The monomer–dimer gas on the edge-decorated triangular lattice with two types of bond

The infinite edge-decorated triangular lattice has sites A, B, C and D in each cell (r₁,r₂). With a bare letter meaning cell 0, the bonds of type 1 are the translates of A–B, B–C(1,−1) and B–D; those of type 2 are the translates of A–B(−1,0), B–C and B–D(0,−1). Dimers cover bonds, no two sharing a site, with activity z on type 1 and 2z on type 2, where z = 1/4. Bound the pressure p = lim (ln Z)/N per site.

Bounds are rounded outwards (lower ones down, upper ones up). Gaps and percentages come from the printed numbers.

By Heilmann–Lieb the matching polynomial's roots are real, with squares x ≤ 4×8 = 32, as a path continues along bonds of total weight at most 8. So p is the mean of g(x) = ½ ln(1 + (1/4)x), whose derivatives alternate in sign. By Godsil, ⟨xᵏ⟩ counts closed walks of length 2k on the tree of self-avoiding paths, each outward step weighted by its activity over z.

From A, C or D, the paths of 1, 2, … steps weigh 3, 22, 30, 224, 300, and the closed walks of 2, 4, … steps 3, 3² + 8 + 2×7 = 31, 3³ + 2×3×22 + 8² + 2×7² + 30 = 351, then 4219 and 52803.
From B, the paths of 1, 2, … steps weigh 9, 12, 90, 120, 900, and the closed walks of 2, 4, … steps 9, 9² + 3×2 + 3×2×1 = 93, 9³ + 2×9×12 + 3×2² + 3×2×1² + 90 = 1053, then 12657 and 158409.
With two rings of 6 bonds per cell, of total weight 16, the mean first departs from that on the tree of all non-reversing paths at k = 6: 2040189/2 − 12×16/4 = 2040093/2.

For k = 0, 1, …, the moments mₖ = ⟨xᵏ⟩ begin 1, 9/2, 93/2, 1053/2, 12657/2, 158409/2, 2040093/2, 26834733/2. The means of (32 − x)xᵏ begin 55/2, 195/2, 1923/2, 21039/2, 246615/2, 3028995/2.

A Gauss, Radau or Lobatto rule replaces the spectrum by a few weighted nodes with the same moments up to order K, fixing none, one or both ends of x's range as nodes. The others are the roots of a polynomial that is orthogonal under the weight which vanishes at those ends. The rule integrates a Hermite interpolant of g, whose remainder has one sign, so rules with a node at 0 give lower bounds and the others upper bounds.
K = 1: Lobatto gives (55/64) g(0) + (9/64) g(32), so p ≥ 0.154.
   Gauss gives g(9/2), so p ≤ 0.377.
K = 2: Radau gives (35/62) g(0) + (27/62) g(31/3), so p ≥ 0.277.
   Radau gives (605/626) g(39/11) + (21/626) g(32) ≈ 0.307 + 0.037, so p ≤ 0.344.
K = 3: Lobatto gives 0.5504 g(0) + 0.4466 g(641/65) + (69/23024) g(32) ≈ 0 + 0.2775 + 0.0033, so p ≥ 0.280.
   Gauss, from the roots of 35x² − 423x + 276, gives 0.6442 g(0.6921) + 0.35583 g(11.394) ≈ 0.0514 + 0.2398, so p ≤ 0.292.
K = 4: Radau, from the roots of 23x² − 444x + 1897, gives 0.51054 g(0) + 0.27904 g(6.383) + 0.21042 g(12.92) ≈ 0 + 0.1331 + 0.1517, so p ≥ 0.2848.
   Radau, from the roots of 5645x² − 65180x + 33723, gives 0.6233 g(0.5429) + 0.37594 g(11.004) + 0.0007793 g(32) ≈ 0.0397 + 0.2485 + 0.0009, so p ≤ 0.2891.
K = 5: Lobatto, from the roots of 3747x² − 70666x + 292603, gives 0.5083 g(0) + 0.266769 g(6.13895) + 0.224869 g(12.7204) + 5.921×10⁻⁵ g(32) ≈ 0 + 0.124060 + 0.160819 + 0.000065, so p ≥ 0.28494.
   Gauss, from the roots of 1937x³ − 40086x² + 192313x − 21240, gives 0.5372 g(0.1131) + 0.28553 g(7.2999) + 0.17730 g(13.282) ≈ 0.00749 + 0.14826 + 0.12973, so p ≤ 0.28548.
K = 6: Radau, from the roots of 885x³ − 24953x² + 216009x − 557197, gives 0.5017 g(0) + 0.162547 g(4.73232) + 0.216624 g(9.58980) + 0.119177 g(13.8734) ≈ 0 + 0.063453 + 0.132468 + 0.089205, so p ≥ 0.28512.
   Radau, from the roots of 3569541x³ − 72242053x² + 335586529x − 29408697, gives 0.53124 g(0.089345) + 0.27874 g(7.0277) + 0.19000 g(13.121) + 1.5615×10⁻⁵ g(32) ≈ 0.00587 + 0.14134 + 0.13813 + 0.00002, so p ≤ 0.28536.

Gaps are relative to the last row's midpoint, p ≈ 0.285, and K = 9 is skipped.
K | p ≥ | p ≤ | gap/p
6 | 0.28512 | 0.28536 | 0.084%
7 | 0.285132 | 0.285160 | 0.0098%
8 | 0.285141 | 0.285154 | 0.0046%
10 | 0.28514181 | 0.28514246 | 0.00023%
11 | 0.285141825 | 0.285141897 | 2.5×10⁻⁵%
These rules and 12 exact moments took 0.1 s. The Mayer series begins 9/16 − 93/128 + 351/256 − 12657/4096 ≈ −1.883, with growing terms. Over a range of z, K = 8 gives:
z | p ≥ | p ≤
1/16 | 0.109128 | 0.109129
1/8 | 0.183042 | 0.183043
1/4 | 0.285141 | 0.285154
1/2 | 0.41245 | 0.41259
1 | 0.55860 | 0.55929
5/2 | 0.7695 | 0.7733

The covered share of the sites is ρ = ⟨zx/(1 + zx)⟩. Its derivatives in x alternate too, and the rules without the top node are Padé approximants. These are the first few.
ρ ≤ 9z/(2 + 9z) ≤ 0.5295
ρ ≥ 27z/(6 + 62z) ≥ 0.3139
ρ ≤ (315z + 552z²)/(70 + 846z + 552z²) ≤ 0.3584
ρ ≥ (207z + 1857z²)/(46 + 888z + 3794z²) ≥ 0.3322
ρ ≤ (17433z + 180633z² + 42480z³)/(3874 + 80172z + 384626z² + 42480z³) ≤ 0.3355
K = 11 gives 0.33354222 ≤ ρ ≤ 0.33354292. The Bethe approximation, which ignores rings, gives p ≈ 0.2851406, and that lies 0.00043% of p below the lower bound.